A sum of squares for three coupled anharmonic coordinates

(a) A particle in three dimensions has H = −∇² + V with V = x⁴/4 + 2x²z² + y⁴/2 − yz/4 + 2z² (ħ²/2m = 1). E₀ is its lowest energy. Enclose E₀ between a sum of squares and a Gaussian.
(b) As in (a), with V = 4x⁴ + 2x²z² + y⁴/2 − yz/4 + 2z².
(c) As in (a), with V = 9x⁴ + 2x²z² + y⁴/2 − yz/4 + 2z².

Bounds are rounded outwards (lower ones down, upper ones up). Gaps and percentages come from the rounded numbers as printed.

(a) For any real vector field W, H = ΣAᵢ†Aᵢ + U with Aᵢ = ∂ᵢ + Wᵢ and U = V + div W − |W|². So E₀ ≥ min U.

W = (2x/3, 2y/3, 2z/3) has div W = 2 and |W|² = 4x²/9 + 4y²/9 + 4z²/9, so
  U = x⁴/4 + 2x²z² + y⁴/2 − 4x²/9 − 4y²/9 − yz/4 + 14z²/9 + 2
    = (1/4)(x² − 8/9)² + (1/2)(y² − 25/36)² + 2x²z² + (1/4)(y − z/2)² + 215z²/144 + 1349/864
and E₀ ≥ 1349/864 > 1.56.

W = (4x/5, 4y/5, 7z/5) has div W = 3 and |W|² = 16x²/25 + 16y²/25 + 49z²/25, so
  U = x⁴/4 + 2x²z² + y⁴/2 − 16x²/25 − 16y²/25 − yz/4 + z²/25 + 3
    = (1/4)(x² − 32/25)² + (1/2)(y² − 26/25)² + 2x²z² + (2/5)(y − 5z/16)² + 3z²/3200 + 1281/625
and E₀ ≥ 1281/625 > 2.04.

Upper bound. Let ψ² be Gaussian with covariance C = [[α, 0, 0], [0, β, κ], [0, κ, δ]] and mean 0, so that its kinetic energy is tr C⁻¹/4. Here ⟨V⟩ = 3α²/4 + 2αδ + 3β²/2 − κ/4 + 2δ. With α = 1/2, β = 1/2, δ = 5/16 and κ = 1/80, E₀ ≤ (1/2 + 500/999 + 800/999) + (3/16 + 5/16 + 3/8 − 1/320 + 5/8) < 3.30.

So 2.04 ≤ E₀ ≤ 3.30, a gap of 39% of the zero-point energy (3.23). Numerically (uncertified) E₀ ≈ 3.227. On the same scale the lower bounds 1.56 and 2.04 miss it by 52% and 37%, and the upper by 2.3%.

(b) W = (x, y, z) has div W = 3 and |W|² = x² + y² + z², so
  U = 4x⁴ + 2x²z² + y⁴/2 − x² − y² − yz/4 + z² + 3
    = 4(x² − 1/8)² + (1/2)(y² − 21/20)² + 2x²z² + (1/20)(y − 5z/2)² + 11z²/16 + 1909/800
and E₀ ≥ 1909/800 > 2.38.

W = (5x/3, 2y/3, 4z/3) has div W = 11/3 and |W|² = 25x²/9 + 4y²/9 + 16z²/9, so
  U = 4x⁴ + 2x²z² + y⁴/2 − 25x²/9 − 4y²/9 − yz/4 + 2z²/9 + 11/3
    = 4(x² − 25/72)² + (1/2)(y² − 11/18)² + 2x²z² + (1/6)(y − 3z/4)² + 37z²/288 + 1295/432
and E₀ ≥ 1295/432 > 2.99.

Upper bound. Here ⟨V⟩ = 12α² + 2αδ + 3β²/2 − κ/4 + 2δ. With α = 1/5, β = 2/5, δ = 3/10 and κ = 3/250, E₀ ≤ (5/4 + 3125/4994 + 6250/7491) + (12/25 + 3/25 + 6/25 − 3/1000 + 3/5) < 4.15.

So 2.99 ≤ E₀ ≤ 4.15, a gap of 28% of the zero-point energy (4.08). Numerically (uncertified) E₀ ≈ 4.083. On the same scale the lower bounds 2.38 and 2.99 miss it by 42% and 27%, and the upper by 1.6%.

(c) W = (x, y, z) has div W = 3 and |W|² = x² + y² + z², so
  U = 9x⁴ + 2x²z² + y⁴/2 − x² − y² − yz/4 + z² + 3
    = 9(x² − 1/18)² + (1/2)(y² − 7/6)² + 2x²z² + (1/6)(y − 3z/4)² + 29z²/32 + 55/24
and E₀ ≥ 55/24 > 2.29.

W = (2x, 2y/3, 4z/3) has div W = 4 and |W|² = 4x² + 4y²/9 + 16z²/9, so
  U = 9x⁴ + 2x²z² + y⁴/2 − 4x² − 4y²/9 − yz/4 + 2z²/9 + 4
    = 9(x² − 2/9)² + (1/2)(y² − 11/18)² + 2x²z² + (1/6)(y − 3z/4)² + 37z²/288 + 2183/648
and E₀ ≥ 2183/648 > 3.36.

W = (2x, 3y/4, 11z/8) has div W = 33/8 and |W|² = 4x² + 9y²/16 + 121z²/64, so
  U = 9x⁴ + 2x²z² + y⁴/2 − 4x² − 9y²/16 − yz/4 + 7z²/64 + 33/8
    = 9(x² − 2/9)² + (1/2)(y² − 35/48)² + 2x²z² + (1/6)(y − 3z/4)² + z²/64 + 5245/1536
and E₀ ≥ 5245/1536 > 3.41.

Upper bound. Here ⟨V⟩ = 27α² + 2αδ + 3β²/2 − κ/4 + 2δ. With α = 1/6, β = 1/2, δ = 1/3 and κ = 0, E₀ ≤ (3/2 + 1/2 + 3/4) + (3/4 + 1/9 + 3/8 + 2/3) = 335/72 < 4.66.

So 3.41 ≤ E₀ ≤ 4.66, a gap of 27% of the zero-point energy (4.57). Numerically (uncertified) E₀ ≈ 4.574. On the same scale the lower bounds 2.29, 3.36 and 3.41 miss it by 50%, 27% and 25%, and the upper by 1.9%.